Weighted clusters for the mixed-spin (1/2, 1) Heisenberg model on a planar tiling (4³; 4⁶), J = (−1, −0.6, 1)

Spins 1/2 (A, B and C sites) and 1 (D sites) sit on an infinite planar tiling with the polygons (4³; 4⁶) around its vertices. Its 2D cell has twelve sites (A1 to A3, B, C1 to C6, D1, D2), and B(1,−1) is B shifted by (1,−1) cells. Each cell's 24 bonds form three symmetry classes:
class 1, J₁ = −1: A1–B, A1–B(1,−1), A2–B, A2–B(0,−1), A3–B, A3–B(1,0) (making a connected net)
class 2, J₂ = −0.6: A1–C1, A1–C2, A1–C3, A1–C6, A2–C2, A2–C3(−1,0), A2–C4(−1,0), A2–C5, A3–C1(0,1), A3–C4, A3–C5(0,1), A3–C6 (making a connected net)
class 3, J₃ = 1: C1–D1, C2–D1, C3–D2, C4–D2, C5–D1, C6–D2 (making three-arm stars)
H = Σ J Sᵢ·Sⱼ counts each bond once, with ħ = 1. Bound the ground-state energy per site, e.

Bounds are rounded outwards (lower ones down, upper ones up). Gaps and percentages come from the printed numbers.

Let c₁, c₂, c₃ be the means of ⟨S·S⟩ over each class. Then e = −0.5 c₁ − 0.6 c₂ + 0.5 c₃. Adding angular momenta shows −c₁ ≥ −1/4 on a bond, −c₂ ≥ −1/4 on a bond and 3c₃ ≥ −5/2 on a three-arm star (D1, C1, C2, C5). Multiplying by 0.5, 0.6 and 1/6 and summing gives e ≥ −0.6917.

Any state bounds e from above. These repeat a unit along the given cell vectors, perhaps with commuting or disjoint gates on top, so that interval arithmetic can evaluate them on the infinite lattice.
optimized unit | repeated by | e ≤
twelve unentangled spins | (1,0) (0,1) | −0.525 + 10⁻⁶
twelve spins with 24 commuting gates exp(−iθSᶻSᶻ), one a bond, in local axes | (1,0) (0,1) | −0.6210
one 12-site cluster | (1,0) (0,1) | −0.6469
two 12-site clusters joined by two 4-site gates | (1,0) (1,−2) | −0.6480

For Anderson's cluster bound, spread one cell's total couplings, −6 for c₁, −7.2 for c₂ and 6 for c₃, over the matching terms in a cluster, to make an operator W. Averaged over its symmetry copies, ⟨W⟩ = 12e in the ground state, so e ≥ λ/12 for its lowest eigenvalue λ. The weights can be tuned, and other terms added with weights that cancel over equivalent places, since neither changes that average. These are six of 45 clusters tried with tuned weights, each the best trade-off of bound and simplicity in its size range, except VI, picked as a weaker contrast:
I, a class-2 bond with four of its seven neighbours: A1, C1, C2, D1, A3(0,−1), B
II, C1 with its three neighbours and four further sites: C1, D1, A1, A3(0,−1), B(1,−1), C2, C5, A2
III, D1 with its three neighbours and six further sites: D1, C1, C2, C5, A1, A2, A3(0,−1), B, B(0,−1), B(1,−1)
IV, C1 with its three neighbours and eight further sites: C1, D1, A1, A3(0,−1), B(1,−1), C2, C5, A2, B, B(0,−1), A2(1,0), A2(1,−1)
V, a class-3 bond with its four neighbours and seven further sites: C1, D1, C2, C5, A2, A1, A3(0,−1), B, B(0,−1), C6, C6(0,−1), D2, D2(0,−1)
VI, a square with nine of its 13 neighbours: A1, B, A2, C2, D1, C1, C5, C6, C4(−1,0), A3, A3(−1,0), A2(0,1), A1(−1,1)

The table has certified lower bounds on e, with the number of free weights in brackets. The gap is from a row's best bound to the best trial state's energy, relative to that energy's magnitude, 0.6480.
cluster | sites | bonds by class | equal weights | tuned weights | added pair terms | added four-site terms | gap | seconds
I | 6 | 1+3+2 | −0.6987 | −0.6974 (3) | −0.6973 (4) | −0.6973 (6) | 7.6% | <0.1
II | 8 | 2+6+3 | −0.6523 | −0.6522 (3) | −0.6522 (7) | −0.6522 (42) | 0.65% | <0.1
III | 10 | 6+6+3 | −0.6517 | none free | none free | none free | 0.57% | <0.1
IV | 12 | 8+6+3 | −0.6520 | −0.6517 (6) | −0.6507 (18) | not run | 0.42% | 0.7
V | 13 | 4+8+5 | −0.6830 | −0.6519 (6) | −0.6507 (17) | not run | 0.42% | 7
VI | 13 | 6+8+3 | −0.6680 | −0.6550 (6) | −0.6528 (18) | not run | 0.74% | 1
On IV, tuned weights close 7.5% of the gap from −0.6520 and added pair terms 25%. The 12 sites of IV beat the 13 of VI by 0.0021.

Number the sites of II from 1 to 8. Equal weights put −3 for c₁ on 3–5, 4–5; −1.2 for c₂ on 1–3, 1–4, 3–6, 4–7, 6–8, 7–8; 2 for c₃ on 1–2, 2–6, 2–7. For total Sᶻ = 1/2, 3/2, 5/2, 7/2, 9/2, W's lowest levels are −7.8267, −7.8267, −7.8267, −4.9532, −0.3000. Interval Cholesky factorization proves W ≥ −7.8268, so e ≥ −0.6523.

The best lower bound is the table's entry for IV with added pair terms, whose certificate isn't printed. So −0.6507 ≤ e ≤ −0.6480, which is 0.1230 to 0.1257 below the unentangled state's −0.525. Quantum Monte Carlo on 768 sites at temperature 1/20 gives an uncertified −0.6493 ± 0.0001.
uncertified mean | optimum of cluster IV | best trial state | difference × coefficient in e
c₁ | 0.2477 | 0.2474 | 0.0002
c₂ | 0.2087 | 0.2022 | 0.0039
c₃ | −0.8032 | −0.8060 | −0.0014
The last column adds up to 0.0027, which is cluster IV's gap.

Reusing cluster III, without added terms, at other values of J₂ gives these bounds, beside its uncertified means:
J₂ | e ≥ | c₁ | c₂ | c₃
−1.2 | −0.7855 | 0.25 | 0.23 | −0.77
−1 | −0.7397 | 0.25 | 0.23 | −0.78
−0.8 | −0.6949 | 0.25 | 0.22 | −0.79
−0.4 | −0.6107 | 0.25 | 0.20 | −0.81
−0.2 | −0.5734 | 0.25 | 0.17 | −0.83
0.2 | −0.5854 | 0.25 | −0.25 | −0.83
Used as a trial state at another J₂, the original ground state has energy e + (c₂)(J₂ + 0.6), which can't be below that row's bound. Since e ≤ −0.6480, J₂ = −0.4 gives c₂ ≥ (−0.6107 + 0.6480)/0.2 ≥ 0.186 and J₂ = −1.2 gives c₂ ≤ (−0.7855 + 0.6480)/(−0.6) ≤ 0.230.